Testing twelve moments of four fermion modes

The c are fermion operators, and n = c†c. Does any state have these means?
  (a) ⟨n₁⟩ = 0.36, ⟨n₂⟩ = 0.8, ⟨n₃⟩ = 0.68, ⟨n₄⟩ = 0.16, ⟨n₁n₄⟩ = 0.16, ⟨n₂n₃⟩ = 0.64, ⟨n₂n₄⟩ = 0.1, ⟨c†₁c₂⟩ = 0.16, ⟨c†₃c₄⟩ = −0.02, ⟨n₂c†₃c₄⟩ = 0, ⟨n₄c†₁c₂⟩ = 0, ⟨c†₁c†₄c₃c₂⟩ = 0.32
  (b) ⟨n₁⟩ = 0.5, ⟨n₂⟩ = 0.4, ⟨n₃⟩ = 0.1, ⟨n₄⟩ = 0.8, ⟨n₁n₄⟩ = 0.4, ⟨n₂n₃⟩ = 0, ⟨n₂n₄⟩ = 0.4, ⟨c†₁c₂⟩ = 0.4, ⟨c†₃c₄⟩ = −0.3, ⟨n₂c†₃c₄⟩ = 0, ⟨n₄c†₁c₂⟩ = 0.5, ⟨c†₁c†₄c₃c₂⟩ = 0
  (c) ⟨n₁⟩ = 0.5, ⟨n₂⟩ = 0.1, ⟨n₃⟩ = 0.5, ⟨n₄⟩ = 0.6, ⟨n₁n₄⟩ = 0.4, ⟨n₂n₃⟩ = 0, ⟨n₂n₄⟩ = 0.1, ⟨c†₁c₂⟩ = −0.2, ⟨c†₃c₄⟩ = −0.4, ⟨n₂c†₃c₄⟩ = 0, ⟨n₄c†₁c₂⟩ = −0.2, ⟨c†₁c†₄c₃c₂⟩ = −0.2
  (d) ⟨n₁⟩ = 0.7, ⟨n₂⟩ = 0.3, ⟨n₃⟩ = 0.45, ⟨n₄⟩ = 0.55, ⟨n₁n₄⟩ = 0.45, ⟨n₂n₃⟩ = 0.2, ⟨n₂n₄⟩ = 0.05, ⟨c†₁c₂⟩ = 0.05, ⟨c†₃c₄⟩ = −0.2, ⟨n₂c†₃c₄⟩ = 0.1, ⟨n₄c†₁c₂⟩ = −0.15, ⟨c†₁c†₄c₃c₂⟩ = −0.3

(a) For A = x₁·c†₁c†₄ + x₂·c†₂c†₃ + x₃·c†₂c†₄ with real x, every state has ⟨A†A⟩ = xᵀMx ≥ 0 (the Q condition). Here Mᵢⱼ is the real part of ⟨Oᵢ†Oⱼ⟩, for the operators O in A. The given means are real, so the adjoint of each operator has the same mean:
  M₁₁ = 1 − ⟨n₁⟩ − ⟨n₄⟩ + ⟨n₁n₄⟩; M₁₂ = ⟨c†₁c†₄c₃c₂⟩; M₁₃ = −⟨c†₁c₂⟩ + ⟨n₄c†₁c₂⟩
  M₂₂ = 1 − ⟨n₂⟩ − ⟨n₃⟩ + ⟨n₂n₃⟩; M₂₃ = −⟨c†₃c₄⟩ + ⟨n₂c†₃c₄⟩
  M₃₃ = 1 − ⟨n₂⟩ − ⟨n₄⟩ + ⟨n₂n₄⟩
With the given numbers, M = [[0.64, 0.32, −0.16], [0.32, 0.16, 0.02], [−0.16, 0.02, 0.14]]. No principal 2 × 2 minor is negative. Completing squares,
  50xᵀMx = 2(4x₁ + 2x₂ − x₃)² + 5(x₂ + x₃)² − 5x₂².

The squared forms are independent, so a negative coefficient makes xᵀMx negative for some x, and no state has these means. For example, A = c†₁c†₄ − c†₂c†₃ + c†₂c†₄ demands 3 − ⟨n₁⟩ − 2⟨n₂⟩ − ⟨n₃⟩ − 2⟨n₄⟩ − 2⟨c†₁c₂⟩ + 2⟨c†₃c₄⟩ + ⟨n₁n₄⟩ + ⟨n₂n₃⟩ + ⟨n₂n₄⟩ − 2⟨n₂c†₃c₄⟩ + 2⟨n₄c†₁c₂⟩ − 2⟨c†₁c†₄c₃c₂⟩ ≥ 0, but 3 − 0.36 − 2·0.8 − 0.68 − 2·0.16 − 2·0.16 + 2·(−0.02) + 0.16 + 0.64 + 0.1 − 2·0.32 = −0.06.

(b) With the given numbers, M = [[0.1, 0, 0.1], [0, 0.5, 0.3], [0.1, 0.3, 0.2]]. Completing squares,
  10xᵀMx = (x₁ + x₃)² + (3x₂ + x₃)² − 4x₂².

No state has these means: A = c†₁c†₄ + c†₂c†₃ − 2c†₂c†₄ demands 6 − ⟨n₁⟩ − 5⟨n₂⟩ − ⟨n₃⟩ − 5⟨n₄⟩ + 4⟨c†₁c₂⟩ + 4⟨c†₃c₄⟩ + ⟨n₁n₄⟩ + ⟨n₂n₃⟩ + 4⟨n₂n₄⟩ − 4⟨n₂c†₃c₄⟩ − 4⟨n₄c†₁c₂⟩ + 2⟨c†₁c†₄c₃c₂⟩ ≥ 0, but 6 − 0.5 − 5·0.4 − 0.1 − 5·0.8 + 4·0.4 + 4·(−0.3) + 0.4 + 4·0.4 − 4·0.5 = −0.2.

(c) With the given numbers, M = [[0.3, −0.2, 0], [−0.2, 0.4, 0.4], [0, 0.4, 0.4]]. Completing squares,
  10xᵀMx = 4(x₂ + x₃)² + (1/3)(3x₁ − 2x₂)² − (4/3)x₂².

No state has these means: A = c†₁c†₄ + c†₂c†₃ − c†₂c†₄ demands 3 − ⟨n₁⟩ − 2⟨n₂⟩ − ⟨n₃⟩ − 2⟨n₄⟩ + 2⟨c†₁c₂⟩ + 2⟨c†₃c₄⟩ + ⟨n₁n₄⟩ + ⟨n₂n₃⟩ + ⟨n₂n₄⟩ − 2⟨n₂c†₃c₄⟩ − 2⟨n₄c†₁c₂⟩ + 2⟨c†₁c†₄c₃c₂⟩ ≥ 0, but 3 − 0.5 − 2·0.1 − 0.5 − 2·0.6 + 2·(−0.2) + 2·(−0.4) + 0.4 + 0.1 − 2·(−0.2) + 2·(−0.2) = −0.1.

(d) With the given numbers, M = [[0.2, −0.3, −0.2], [−0.3, 0.45, 0.3], [−0.2, 0.3, 0.2]]. Completing squares,
  20xᵀMx = (2x₁ − 3x₂ − 2x₃)².

No square has a negative coefficient, which proves nothing by itself. But the means are those of −|1100⟩ − 2|1010⟩ + 3|1001⟩ − 2|0110⟩ − |0101⟩ + |0011⟩ (created in the order of the modes), of squared norm 20.